Four estimates tested against bounds for hard-core bosons on a graph of five sites and eight bonds

The bonds ⟨ij⟩ are 1–2, 1–3, 2–3, 2–4, 2–5, 3–4, 3–5, 4–5. N bosons, at most one to a site, have H = Σ [V nᵢnⱼ − t(bᵢ†bⱼ + bⱼ†bᵢ)]. On which side of the lowest eigenvalue E₀ do the usual estimates from three moments of a state φ fall?
  (a) N = 3; t = 3 on 2–3, 1 on 4–5 and 2 elsewhere; V = 2 on 2–3, −4 on 1–2, 1–3, 4–5 and −1 elsewhere; φ is built from a configuration of lowest energy
  (b) N = 3; t = 2 on 1–2, 1–3, 2–3 and 1 elsewhere; V = 1 on 1–2, 1–3, 2–3 and 3 elsewhere; φ is spread over all configurations
  (c) N = 3; t = 3 on 4–5 and 1 elsewhere; V = 2 on 2–3, −1 on 1–2, 1–3, 4–5 and 1 elsewhere; φ is built from a configuration of lowest energy

Bounds are rounded outwards (lower ones down, upper ones up), while estimates and Ritz values are rounded to the nearest. Percentages come from the rounded numbers as printed.

(a) No off-diagonal element is positive, so by Perron–Frobenius some ground state is nonnegative and has every symmetry. Up to the site permutations (2 3) and (4 5), the amplitudes (with their weights) are ψ₁ on 11100 (1), ψ₂ on 11010 (4), ψ₃ on 10011 (1), ψ₄ on 01110 (2), ψ₅ on 01011 (2). The weight w counts the configurations that share an amplitude. H is symmetric for the squared norm Σ wψ², and ⟨H⟩ = Σ wψ(Hψ)/Σ wψ². On the amplitudes, H acts as
  (Hψ)₁ = −6ψ₁ − 8ψ₂
  (Hψ)₂ = −2ψ₁ − 9ψ₂ − 2ψ₃ − 2ψ₄
  (Hψ)₃ = −8ψ₂ − 4ψ₃ − 4ψ₅
  (Hψ)₄ = −4ψ₂ − ψ₄ − 4ψ₅
  (Hψ)₅ = −2ψ₃ − 4ψ₄ − 9ψ₅

φ = (1, 0, 0, 0, 0) has Hφ = (−6, −2, 0, 0, 0) and H²φ = (52, 30, 16, 8, 0). Its means of H, H² and H³ are −6, 52, −552, so its energy is η = −6, with variance σ² = 16 and third central moment κ = −48. In the span of φ and Hφ, the Ritz values are η + y ± √(y² + σ²) with y = κ/(2σ²), here −15/2 ± √(9/4 + 16) ≈ −11.772, −3.228, and φ's squared overlap with the lower state is p = [1 + y/√(y² + σ²)]/2 ≈ 0.324.

For any positive ψ, the lowest level is a weighted average of the entry-by-entry ratios Hψ/ψ, as the overlap of ψ with that nonnegative ground state shows. So the least ratio is a lower bound (Barta), while ⟨H⟩ is an upper bound. ψ = (44, 45, 50, 25, 38) gives Hψ = (−624, −643, −712, −357, −542), with ratios of about −14.18, −14.29, −14.24, −14.28, −14.26. The least gives E₀ ≥ −643/45 ≥ −14.2889, and ⟨H⟩ = (−27456 − 115740 − 35600 − 17850 − 41192)/(1936 + 8100 + 2500 + 1250 + 2888) ≤ −14.2640.

Hence −14.2889 ≤ E₀ ≤ −14.2640, a gap of 0.30% of the trial energy's depth below the best unsymmetrized configuration (at −6). Numerically (uncertified) E₀ ≈ −14.2641, so the lower bound has over 99% of the slack.

Set against that enclosure, the estimates from φ (with the Ritz values and p unrounded) are
  Weinstein, η − σ: −10.000, above E₀
  Temple, η − σ²/(β − η) with the upper Ritz value for β: −11.772, above E₀
  Davidson, which multiplies the lower Ritz value's gain on η by 2 − p: −15.671, below E₀
  connected moments, η − σ⁴/κ: −0.667, above E₀
Temple's formula has returned the lower Ritz value, an upper bound: it needs a β that is at most the second level. Weinstein's interval η ± σ always holds some level, but here not the lowest.

(b) Now
  (Hψ)₁ = 3ψ₁ − 4ψ₂
  (Hψ)₂ = −ψ₁ + ψ₂ − ψ₃ − 2ψ₄
  (Hψ)₃ = −4ψ₂ + 3ψ₃ − 4ψ₅
  (Hψ)₄ = −4ψ₂ + 6ψ₄ − 2ψ₅
  (Hψ)₅ = −2ψ₃ − 2ψ₄ + 7ψ₅

φ = (1, 1, 1, 1, 1) has Hφ = (−1, −3, −5, 0, 3) and H²φ = (9, 3, −15, 6, 31). Its means of H, H² and H³ are −12/10, 80/10, 216/10, so η = −6/5, with σ² = 164/25 and κ = 5868/125. The Ritz values are 195/82 ± √(2152089/168100 + 164/25) ≈ −2.022, 6.778, and p ≈ 0.907.

ψ = (37, 46, 50, 27, 17) gives Hψ = (−73, −95, −102, −56, −35), with ratios of about −1.97, −2.07, −2.04, −2.07, −2.06. The least gives E₀ ≥ −56/27 ≥ −2.0741, and ⟨H⟩ = (−2701 − 17480 − 5100 − 3024 − 1190)/(1369 + 8464 + 2500 + 1458 + 578) ≤ −2.0526.

Hence −2.0741 ≤ E₀ ≤ −2.0526, a gap of 0.43% of the trial energy's depth below the best unsymmetrized configuration (at 3). Numerically E₀ ≈ −2.0528, so the lower bound has over 99% of the slack.

Set against that enclosure, the estimates from φ (with the Ritz values and p unrounded) are
  Weinstein: −3.761, below E₀
  Temple: −2.022, above E₀
  Davidson: −2.099, below E₀
  connected moments: −2.117, below E₀

(c) Now
  (Hψ)₁ = −4ψ₂
  (Hψ)₂ = −ψ₁ − 4ψ₂ − ψ₃ − ψ₄
  (Hψ)₃ = −4ψ₂ − ψ₃ − 2ψ₅
  (Hψ)₄ = −2ψ₂ + ψ₄ − 2ψ₅
  (Hψ)₅ = −ψ₃ − 2ψ₄

φ = (0, 0, 1, 0, 0) has Hφ = (0, −1, −1, 0, −1) and H²φ = (4, 5, 7, 4, 1). Its means of H, H² and H³ are −1, 7, −29, so η = −1, with σ² = 6 and κ = −10. The Ritz values are −11/6 ± √(25/36 + 6) ≈ −4.421, 0.754, and p ≈ 0.339.

ψ = (27, 40, 37, 15, 12) gives Hψ = (−160, −239, −221, −89, −67), with ratios of about −5.93, −5.975, −5.97, −5.93, −5.58. The least gives E₀ ≥ −5.975, and ⟨H⟩ = (−4320 − 38240 − 8177 − 2670 − 1608)/(729 + 6400 + 1369 + 450 + 288) ≤ −5.9565.

Hence −5.975 ≤ E₀ ≤ −5.9565, a gap of 0.37% of the trial energy's depth below the best unsymmetrized configuration (at −1). Numerically E₀ ≈ −5.9575, so the lower bound has 95% of the slack.

Set against that enclosure, the estimates from φ (with the Ritz values and p unrounded) are
  Weinstein: −3.449, above E₀
  Temple: −4.421, above E₀
  Davidson: −6.682, below E₀
  connected moments: 2.600, above E₀